Stretching zero-point energy of trifluoro(methyl)silane

Consider the 7 bonds of trifluoro(methyl)silane (SMILES C[Si](F)(F)F), leaving out all other motion: 1, 2 and 3 are Si–F (1.609 Å, a = 1.78 Å⁻¹); 4 is C–Si (1.840 Å, a = 1.55 Å⁻¹); 5, 6 and 7 are C–H (1.101 Å, a = 1.91 Å⁻¹). With Δrᵢ a bond's extension and aᵢ its Morse parameter, let xᵢ = aᵢΔrᵢ ∈ ℝ, pᵢ = −i∂/∂xᵢ and yᵢ = 1 − exp(−xᵢ). Wilson's kinetic matrix and B3LYP/def2-SVP force constants, rounded and without couplings under 0.4%, give symmetric matrices g and f. In cm⁻¹, H = p·gp + y·fy, with

p·gp = 4.72(p₁² + p₂² + p₃²) + 4.82p₄² + 66.1(p₅² + p₆² + p₇²) − 1.1(p₁p₂ + p₁p₃ + p₂p₃) − 1.2(p₁p₄ + p₂p₄ + p₃p₄) − 2.9(p₄p₅ + p₄p₆ + p₄p₇) − 3.2(p₅p₆ + p₅p₇ + p₆p₇),
y·fy = 46300(y₁² + y₂² + y₃²) + 34800y₄² + 36900(y₅² + y₆² + y₇²) + 2200(y₁y₂ + y₁y₃ + y₂y₃) + 1500(y₁y₄ + y₂y₄ + y₃y₄).

Bound its lowest eigenvalue E. All claims are about this model, not about experiment.

Bounds, including any figure marked "at least", are rounded outwards (lower ones down, upper ones up); within lower bounds, ε and d·η/2 are rounded up, and the bonds' energies down. The percentages below come from the printed numbers.

Uncoupled, each bond would be a Morse oscillator with energy √(gᵢᵢfᵢᵢ) − gᵢᵢ/4, in all 3·466.298 + 408.351 + 3·1545.234 = 6442.947. Since |2gᵢⱼpᵢpⱼ| ≤ ε(gᵢᵢpᵢ² + gⱼⱼpⱼ²) for ε = |gᵢⱼ|/√(gᵢᵢgⱼⱼ), and likewise for f, paying for the cross terms leaves the shares (0.64, 0.64, 0.64, 0.376, 0.868, 0.868, 0.868) of the gᵢᵢ and (0.933, 0.933, 0.933, 0.943, 1, 1, 1) of the fᵢᵢ. So E ≥ 3·360.48 + 243.41 + 3·1440.69 = 5646.92, and with one quantum in bond 4 the next level is at least 6131.04.

Completing a square with any vector field F(x) gives p·gp ≥ div F − F·g⁻¹F. Take F = N(y − η) for a matrix N with diagonal d, so that div F = Σdᵢ(1 − yᵢ), and put η = f⁻¹d/2. What remains is a quadratic form, and

E ≥ tr N − d·η/2 whenever f − Nᵀg⁻¹N ⪰ 0.

For N = diag(381.1, 381.1, 381.1, 234.6, 1478.5, 1478.5, 1478.5) that matrix has the pivots 13700, 12500, 10400, 18800, 3070, 2310, 2.71, and E ≥ 5813.4 − 47.02. The choice N = √(gf) makes the matrix vanish. Its trace is half the sum of the harmonic frequencies 723.0, 908.1, 976.1, 976.1, 3049.4, 3161.1, 3161.1, which before their rounding is at least 6477.497. It has d = (463.67, 463.67, 463.67, 402.63, 1561.29, 1561.29, 1561.29) and η = (0.00470, 0.00470, 0.00470, 0.00548, 0.0212, 0.0212, 0.0212), whose unrounded values give d·η/2 ≤ 53.915.

From above, take the product of exp(−bᵢ(1 − mᵢ)xᵢ + bᵢyᵢ), with b = (99.04, 99.04, 99.04, 84.97, 23.63, 23.63, 23.63) and means ⟨y⟩ = m = (0.00473, 0.00473, 0.00473, 0.00558, 0.0212, 0.0212, 0.0212). Its energy is 3194.77 (kinetic) + 3194.25 (variances) + 54.21 (m·fm). Ritz's method multiplies it by polynomials in y. Each distance below is to the best opposite bound, 6423.582 or 6423.629, relative to the anharmonic correction 53.915.

method | bound | distance | time
N diagonal | ≥ 5766.38 | 1220% | 30 ms
N on bonds that meet (31 entries) | ≥ 6422.66 | 1.8% | 50 ms
N full (49 entries) | ≥ 6423.582 | 0.087% | 20 ms
degree 0 (1 function) | ≤ 6443.3 | 37% | 40 ms
degree 2 (36 functions) | ≤ 6424.20 | 1.1% | 50 ms
degree 4 (330 functions) | ≤ 6423.646 | 0.12% | 60 ms
degree 6 (1716 functions) | ≤ 6423.629 | 0.087% | 100 ms
degree 8 (6435 functions) | ≤ 6423.629 | 0.087% | 500 ms

Temple's inequality cannot start, since 6131.04 is 293 below the trial energy. So 6423.582 ≤ E ≤ 6423.629 for trifluoro(methyl)silane, and the uncoupled value is too high by at least 19.

Forcing some entries of N to zero, and maximizing its trace again, shows what the 5 kinds of pair with the largest |NᵢⱼNⱼᵢ| are worth; the loss is the fall in the lower bound. Couplings are relative to the geometric mean of the diagonal, and the correlation of the y's is the Ritz state's.

pairs | bonds | in g | in f | correlation | loss
(4,5) (4,6) (4,7) | C–Si, C–H | −0.081 | 0 | −0.034 | 110
(1,4) (2,4) (3,4) | Si–F, C–Si | −0.126 | 0.019 | −0.076 | 90
(1,2) (1,3) (2,3) | Si–F, Si–F | −0.117 | 0.024 | −0.073 | 140
(5,6) (5,7) (6,7) | C–H, C–H | −0.024 | 0 | −0.012 | 110
(1,7) (2,5) (3,6) | Si–F, C–H | 0 | 0 | −0.0004 | 0.39

For other masses, recalculate the full N, and the Ritz value at degree 8 with b and m adapted to the new g. A deuteron on bond 5 makes g₅₅ = 35.61 and 6014.592 ≤ E ≤ 6014.641.

Gaps and ratios use the printed bounds unless stated. Intermediate decimals and uncertified values are each rounded from full precision. The final lower bound is that of the full N, kept to eight decimals.